The best order of 5 unequal parallel dipoles on a ring

5 classical particles move on a circle of radius 1: 1 of kind A (moment q = 3), 2 of kind B (moment q = 4) and 2 of kind C (moment q = 9). A pair at chord distance r adds qq′/r³. Find the order in the ground state, and enclose its energy E₀.

Bounds, including the cost of other orders, are rounded outwards (lower ones down, upper ones up), and the closest rival's energy down and its slack up. Percentages come from the printed bounds.

Clusters first. Each pair is best off diametrically opposite, which gives AB 2 × 1.5, AC 2 × 3.375, BB 1 × 2, BC 4 × 4.5, CC 1 × 10.125. So E₀ ≥ 39.875. The sum of a triple's three such pair energies has the minimum (certified as below) ABB 7.667 (×1), ABC 13.866 (×4), ACC 24.481 (×1), BBC 16.481 (×2), BCC 28.496 (×2). Each pair lies in 3 triples, and dividing the total by 3 gives E₀ ≥ 59.18. The 5 clusters of 4, divided by 3, give 82.69.

In a fixed cyclic order a pair's angle θ stays between 0 and 2π, and with r = 2 sin(θ/2) its energy has a second derivative of at least (3/32)qq′. Under shifts δ with Σqδ = 0, the pairs' Taylor terms ½ × (3/32)qq′(δ − δ′)² add up to (87/64)Σqδ², as Σq = 29. So trial angles with net torques G (per radian) bound their whole order by E ≥ E_trial − Σ (16/87)G²/q. Take ACBBC at 0, 72.2, 148.5, 211.5, 287.8 degrees. For each later particle, a row gives the distance, the pair energy and the torque on that particle, each calculated from the angles.
A₁ | 1.178, 16.5004, 33.941 | 1.925, 1.6825, 0.712 | 1.925, 1.6825, −0.712 | 1.178, 16.5004, −33.941
C₂ | 1.235, 19.0912, 36.456 | 1.875, 5.4598, 3.038 | 1.904, 11.7302, −5.649
B₃ | 1.045, 14.0209, 34.32 | 1.875, 5.4598, 3.038
B₄ | 1.235, 19.0912, 36.456
particle | G | slack
A₁ | 0 | 0
C₂ | 0.096 | 0.00019
B₃ | −0.19 | 0.0017
B₄ | 0.19 | 0.0017
C₅ | −0.096 | 0.00019
The rows' pair energies sum to 36.3658 + 36.2812 + 19.4807 + 19.0912. The minimum for ACBBC is therefore in [111.2151, 111.2189].

trial for ACBBC | lower | upper | gap/E₀
equal spacing | 58 | 114 | 50%
equilibrium rounded to 5° | 89 | 113 | 22%
equilibrium rounded to 1° | 110.65 | 111.24 | 0.53%
equilibrium rounded to 0.1° | 111.2151 | 111.2189 | 0.0034%
Measured from the final upper bound, the cluster bounds leave 64%, 47% and 26%.

The closest rival, ABCBC, taken at 0, 58.9, 135.1, 211.8, 288.6, has the torques −0.003, 0.282, −0.302, 0.248, −0.225, so it can't go below its energy less its slack, 111.516 − 0.010 = 111.506. Certifying all 4 orders (up to rotation and reflection) at their equilibria, in interval arithmetic, took under 0.01 s.
rank | order | spacings, each to the nearest degree | E, at least
1 | ACBBC | 72, 76, 63, 76, 72 | 111.2186
2 | ABCBC | 59, 76, 77, 77, 71 | 111.516
3 | ABBCC | 58, 62, 76, 92, 71 | 112.82
4 | ABCCB | 58, 76, 92, 76, 58 | 113.17
The first equilibrium's energy is at most 111.2187. So 111.2186 ≤ E₀ ≤ 111.2187, and the ground state is ACBBC. Any inequivalent order costs at least 0.29 more, about 0.26% of E₀.